Which excitation classes a density-matrix bound needs: singlet PH₂⁺, (6e, 6o)

The model geometry, chosen for the singlet, is C2v, with these bond lengths in Å: each P–H 1.44. Angle: H1–P–H2 92°. H is the Coulomb Hamiltonian of 6 electrons in the 6 natural orbitals of a ¹A₁ CASSCF/cc-pVDZ solution, with 5 inner orbitals (3 a₁, 1 b₁, 1 b₂) kept full. This finite model is defined by its integrals in double precision, and its lower bounds say nothing about the continuum.

Orbitals (C2v labels; main atomic weights):
1 (a₁): σ(P–H); P 3s 39%, H 1s 37%
2 (b₂): σ(P–H); P 3p 49%, H 1s 48%
3 (a₁): on P; P 3p 50%, P 3s 43%
4 (b₁): P 3pπ
5 (b₂): σ*(P–H); H 1s 49%, P 3p 49%
6 (a₁): σ*(P–H); H 1s 54%, P 3p 30%

The determinant Φ with occupations |222000⟩ lies at −341.5281 hartree. E is H's lowest singlet eigenvalue, in millihartree (mEh) from there, and −E will be called the correlation energy. If operators are sorted by whether each index is filled or empty in Φ, which classes tighten the lower bound?

Energy bounds are rounded outwards (lower ones down, upper ones up). The gaps and percentages that follow come from the printed numbers.

⟨H⟩ is linear in the one- and two-electron density matrices (the moments), so its minimum under conditions that every state obeys is a lower bound, here certified in interval arithmetic. The minimizing moments are called the optimum. With annihilators a, occupations n = a†a and their total N, ⟨B†B⟩ ≥ 0 for any linear combination B of monomials aa (D), a†a† (Q) or a†a (G). For aaa (T1) or a†aa (T2), the three-electron terms cancel in ⟨B†B + BB†⟩ ≥ 0. The moments are spin-invariant, and obey the sum rules ⟨X(N − 6)⟩ = ⟨XS_z⟩ = 0 for X = 1 or a†a.

Full CI (56 ¹A₁ functions) gives a state Ψ with the leading weights |222000⟩ 0.938, |220200⟩ 0.034, |112011⟩ 0.0068, |202020⟩ 0.0061, |211011⟩ 0.0036, |220020⟩ 0.0026 and occupations 1.984, 1.971, 1.920, 0.071, 0.031, 0.023. Ψ proves E ≤ −57.3358 and is numerically exact, so a lower bound's gap to that is its own slack. DQG gives E ≥ −61.97 in 0.1 s, a gap of 4.6342 mEh, or 8.1% of the correlation energy.

Write o for an annihilator on the filled orbitals 1, 2 and 3, and v for one on the empty 4, 5 and 6. The column Φ has ⟨B†B⟩, or ⟨B†B + BB†⟩, in Φ for a monomial B on distinct spin orbitals. Moments are uncertified. Barring one class of monomials from the B of DQG gives:
class | monomials | Φ | E ≥ without it | factor on the gap
oo (D) | C(6,2) = 15 | 1 | −64.24 | ×1.49
ov (D) | 6×6 = 36 | 0 | −62.27 | ×1.06
vv (D) | C(6,2) = 15 | 0 | −64.32 | ×1.51
o†o† (Q) | C(6,2) = 15 | 0 | −68.66 | ×2.44
o†v† (Q) | 6×6 = 36 | 0 | −63.80 | ×1.39
v†v† (Q) | C(6,2) = 15 | 1 | −68.45 | ×2.40
o†o (G) | 6×6 = 36 | 0 | −71.66 | ×3.09
o†v (G) | 6×6 = 36 | 0 | −73.70 | ×3.53
v†o (G) | 6×6 = 36 | 1 | −70.67 | ×2.88
v†v (G) | 6×6 = 36 | 0 | −67.27 | ×2.14

Without vv, the optimum violates D, for example on orbitals 3 [on P], 4 [P 3pπ] and 5 [σ*(P–H)]. Take B₁ = a₃↓a₃↑, B₂ = a₄↓a₄↑ and B₃ = a₅↓a₅↑.
rounded mean of | Ψ | optimum
B₁†B₁ = n₃↑n₃↓ | 0.957 | 0.950
B₂†B₂ = n₄↑n₄↓ | 0.036 | 0.042
B₃†B₃ = n₅↑n₅↓ | 0.010 | 0.009
B₁†B₂ = a†₃↑a†₃↓a₄↓a₄↑ | −0.181 | −0.189
B₁†B₃ = a†₃↑a†₃↓a₅↓a₅↑ | −0.050 | −0.083
B₂†B₃ = a†₄↑a†₄↓a₅↓a₅↑ | 0.010 | −0.018
For B = B₁ + 3B₂ + 3B₃, the last column gives ⟨B†B⟩ = 0.950 + 9×0.042 + 9×0.009 − 6×0.189 − 6×0.083 − 18×0.018 = −0.547, against 0.165 in Ψ.

Without o†o†, the optimum violates Q, for example on orbitals 2 [σ(P–H)], 3 [on P] and 4 [P 3pπ]. Take B₁ = a†₄↑a†₄↓, B₂ = a†₃↑a†₃↓ and B₃ = a†₂↑a†₂↓.
rounded mean of | Ψ | optimum
B₁†B₁ = (1−n₄↑)(1−n₄↓) = 1 − n₄↑ − n₄↓ + n₄↑n₄↓ | 0.964 | 0.956
B₂†B₂ = (1−n₃↑)(1−n₃↓) = 1 − n₃↑ − n₃↓ + n₃↑n₃↓ | 0.037 | 0.041
B₃†B₃ = (1−n₂↑)(1−n₂↓) = 1 − n₂↑ − n₂↓ + n₂↑n₂↓ | 0.009 | 0.010
B₁†B₂ = a₄↓a₄↑a†₃↑a†₃↓ = a†₃↑a†₃↓a₄↓a₄↑ | −0.181 | −0.194
B₁†B₃ = a₄↓a₄↑a†₂↑a†₂↓ = a†₂↑a†₂↓a₄↓a₄↑ | −0.005 | −0.026
B₂†B₃ = a₃↓a₃↑a†₂↑a†₂↓ = a†₂↑a†₂↓a₃↓a₃↑ | 0.006 | −0.006
For B = B₁ + 4B₂ + 3B₃, the last column gives ⟨B†B⟩ = 0.956 + 16×0.041 + 9×0.010 − 8×0.194 − 6×0.026 − 24×0.006 = −0.150, against 0.303 in Ψ.

Without o†v, the optimum violates G, for example on orbitals 2 [σ(P–H)], 4 [P 3pπ] and 5 [σ*(P–H)]. Take B₁ = a†₂↑a₅↓ and B₂ = a†₄↑a₄↓.
rounded mean of | Ψ | optimum
B₁†B₁ = (1−n₂↑)n₅↓ = n₅↓ − n₂↑n₅↓ | 0.009 | 0.017
B₂†B₂ = (1−n₄↑)n₄↓ = n₄↓ − n₄↑n₄↓ | 0.000 | 0.003
B₁†B₂ = a†₅↓a₂↑a†₄↑a₄↓ = −a†₄↑a†₅↓a₄↓a₂↑ | 0.000 | −0.014
In the last column the cross term's size exceeds the Cauchy–Schwarz limit √(0.017×0.003) = 0.007. For B = B₁ + B₂, ⟨B†B⟩ = 0.017 + 0.003 − 2×0.014 = −0.008, against 0.009 in Ψ.

Now add one three-index class to DQG. An eigenvalue is the least value of a condition's mean square over B with coefficients of norm 1, here at the DQG optimum (– if above −10⁻⁵).
class | monomials | Φ | eigenvalue | E ≥ | gap closed
ooo (T1) | C(6,3) = 20 | 1 | – | −61.97 | 0%
oov (T1) | C(6,2)×6 = 90 | 0 | −0.0026 | −60.97 | 22%
ovv (T1) | 6×C(6,2) = 90 | 0 | −0.0022 | −60.92 | 23%
vvv (T1) | C(6,3) = 20 | 1 | – | −61.97 | 0%
o†oo (T2) | 6×C(6,2) = 90 | 0 | −0.0016 | −61.75 | 4.7%
o†ov (T2) | 6×6×6 = 216 | 0 | −0.0023 | −61.39 | 13%
o†vv (T2) | 6×C(6,2) = 90 | 1 | – | −61.97 | 0%
v†oo (T2) | 6×C(6,2) = 90 | 1 | – | −61.97 | 0%
v†ov (T2) | 6×6×6 = 216 | 0 | −0.0025 | −60.82 | 25%
v†vv (T2) | 6×C(6,2) = 90 | 0 | −0.0023 | −61.73 | 5.2%

Within v†ov, the DQG optimum violates T2, for example on orbitals 1 [σ(P–H)] and 5, 6 [σ*(P–H)]. Take B₁ = a†₆↓a₅↑a₁↓ and B₂ = a†₅↓a₆↑a₁↓ (braces are anticommutators).
rounded mean of | Ψ | DQG
{B₁†, B₁} = n₁↓n₅↑(1−n₆↓) + (1−n₁↓)(1−n₅↑)n₆↓ = n₆↓ + n₁↓n₅↑ − n₁↓n₆↓ − n₅↑n₆↓ | 0.0121 | 0.0127
{B₂†, B₂} = n₁↓(1−n₅↓)n₆↑ + (1−n₁↓)n₅↓(1−n₆↑) | 0.0041 | 0.0002
{B₁†, B₂} = −[n₁↓ + (1−n₁↓)]a†₅↑a†₅↓a₆↓a₆↑ = −a†₅↑a†₅↓a₆↓a₆↑ | −0.0066 | −0.0061
In the last column the cross term's size exceeds the Cauchy–Schwarz limit √(0.0127×0.0002) = 0.0016. For B = B₁ + 2B₂, ⟨B†B + BB†⟩ = 0.0127 + 4×0.0002 − 4×0.0061 = −0.0109, against 0.0021 in Ψ. Alone, this 2×2 block gives E ≥ −61.44, closing 11% of the gap.

Two classes in the same B also bring their cross terms. The best six of the 21 pairs within T1 or T2:
pair | their separate shares | E ≥ | gap closed
ovv with ooo | 23% and 0% | −59.49 | 54%
o†ov with v†ov | 13% and 25% | −59.52 | 53%
oov with ovv | 22% and 23% | −59.70 | 49%
oov with vvv | 22% and 0% | −59.90 | 45%
o†vv with v†ov | 0% and 25% | −59.97 | 43%
o†oo with v†ov | 4.7% and 25% | −60.12 | 40%

Across ovv and ooo, the DQG optimum violates T1, for example on orbitals 2 [σ(P–H)], 3 [on P] and 5 [σ*(P–H)]. Take B₁ = a₃↓a₃↑a₂↑ and B₂ = a₅↓a₅↑a₂↑.
rounded mean of | Ψ | DQG
{B₁†, B₁} = n₂↑n₃↑n₃↓ + (1−n₂↑)(1−n₃↑)(1−n₃↓) = 1 − n₂↑ − n₃↑ − n₃↓ + n₂↑n₃↑ + n₂↑n₃↓ + n₃↑n₃↓ | 0.9453 | 0.9513
{B₂†, B₂} = n₂↑n₅↑n₅↓ + (1−n₂↑)(1−n₅↑)(1−n₅↓) | 0.0062 | 0.0042
{B₁†, B₂} = [n₂↑ + (1−n₂↑)]a†₃↑a†₃↓a₅↓a₅↑ = a†₃↑a†₃↓a₅↓a₅↑ | −0.0503 | −0.0717
In the last column the cross term's size exceeds the Cauchy–Schwarz limit √(0.9513×0.0042) = 0.0632. For B = B₁ + 11B₂, ⟨B†B + BB†⟩ = 0.9513 + 121×0.0042 − 22×0.0717 = −0.1179, against 0.5889 in Ψ. Alone, this 2×2 block gives E ≥ −61.94, closing 0.6% of the gap.

Across o†ov and v†ov, the DQG optimum violates T2, for example on orbitals 1, 2 [σ(P–H)], 3 [on P] and 5, 6 [σ*(P–H)]. Take B₁ = a†₂↓a₆↑a₃↑, B₂ = a†₃↓a₆↑a₂↑ and B₃ = a†₅↓a₆↑a₁↑.
rounded mean of | Ψ | DQG
{B₁†, B₁} = (1−n₂↓)n₃↑n₆↑ + n₂↓(1−n₃↑)(1−n₆↑) = n₂↓ − n₂↓n₃↑ − n₂↓n₆↑ + n₃↑n₆↑ | 0.0413 | 0.0421
{B₂†, B₂} = n₂↑(1−n₃↓)n₆↑ + (1−n₂↑)n₃↓(1−n₆↑) | 0.0086 | 0.0022
{B₃†, B₃} = n₁↑(1−n₅↓)n₆↑ + (1−n₁↑)n₅↓(1−n₆↑) | 0.0041 | 0.0006
{B₁†, B₂} = −[n₆↑ + (1−n₆↑)]a†₃↑a†₃↓a₂↓a₂↑ = −a†₃↑a†₃↓a₂↓a₂↑ | −0.0055 | −0.0054
{B₁†, B₃} = −[n₆↑ + (1−n₆↑)]a†₃↑a†₅↓a₂↓a₁↑ = −a†₃↑a†₅↓a₂↓a₁↑ | 0.0006 | 0.0044
{B₂†, B₃} = −[n₆↑ + (1−n₆↑)]a†₂↑a†₅↓a₃↓a₁↑ = −a†₂↑a†₅↓a₃↓a₁↑ | 0.0001 | 0.0010
For B = B₁ + 3B₂ − 4B₃, the last column gives ⟨B†B + BB†⟩ = 0.0421 + 9×0.0022 + 16×0.0006 − 6×0.0054 − 8×0.0044 − 24×0.0010 = −0.0201, against 0.1441 in Ψ. Alone, this 3×3 block gives E ≥ −61.94, closing 0.6% of the gap.

From the best pair, classes are added according to the eigenvalue that they expose at the last optimum.
added | eigenvalue | spin-adapted operators | E ≥ | gap over −E | DQG gap closed | seconds
ovv, ooo | −0.0044 | 45 | −59.49 | 3.8% | 54% | 0.2
oov | −0.0018 | 81 | −58.485 | 2.0% | 75% | 0.3
vvv | −0.0013 | 90 | −58.231 | 1.6% | 81% | 0.2
v†ov | −0.00035 | 171 | −58.172 | 1.5% | 82% | 0.3
o†oo | −0.00042 | 207 | −58.018 | 1.2% | 85% | 0.3
o†vv | −0.00046 | 243 | −57.774 | 0.76% | 91% | 0.4
o†ov | −0.00031 | 324 | −57.545 | 0.36% | 95% | 0.6
v†oo | −0.00008 | 360 | −57.4872 | 0.26% | 97% | 0.7
v†vv | −0.00008 | 396 | −57.3589 | 0.040% | 99.5% | 0.8

With 11% of the operators, ovv and ooo bring 54% of what all of T1 and T2 bring.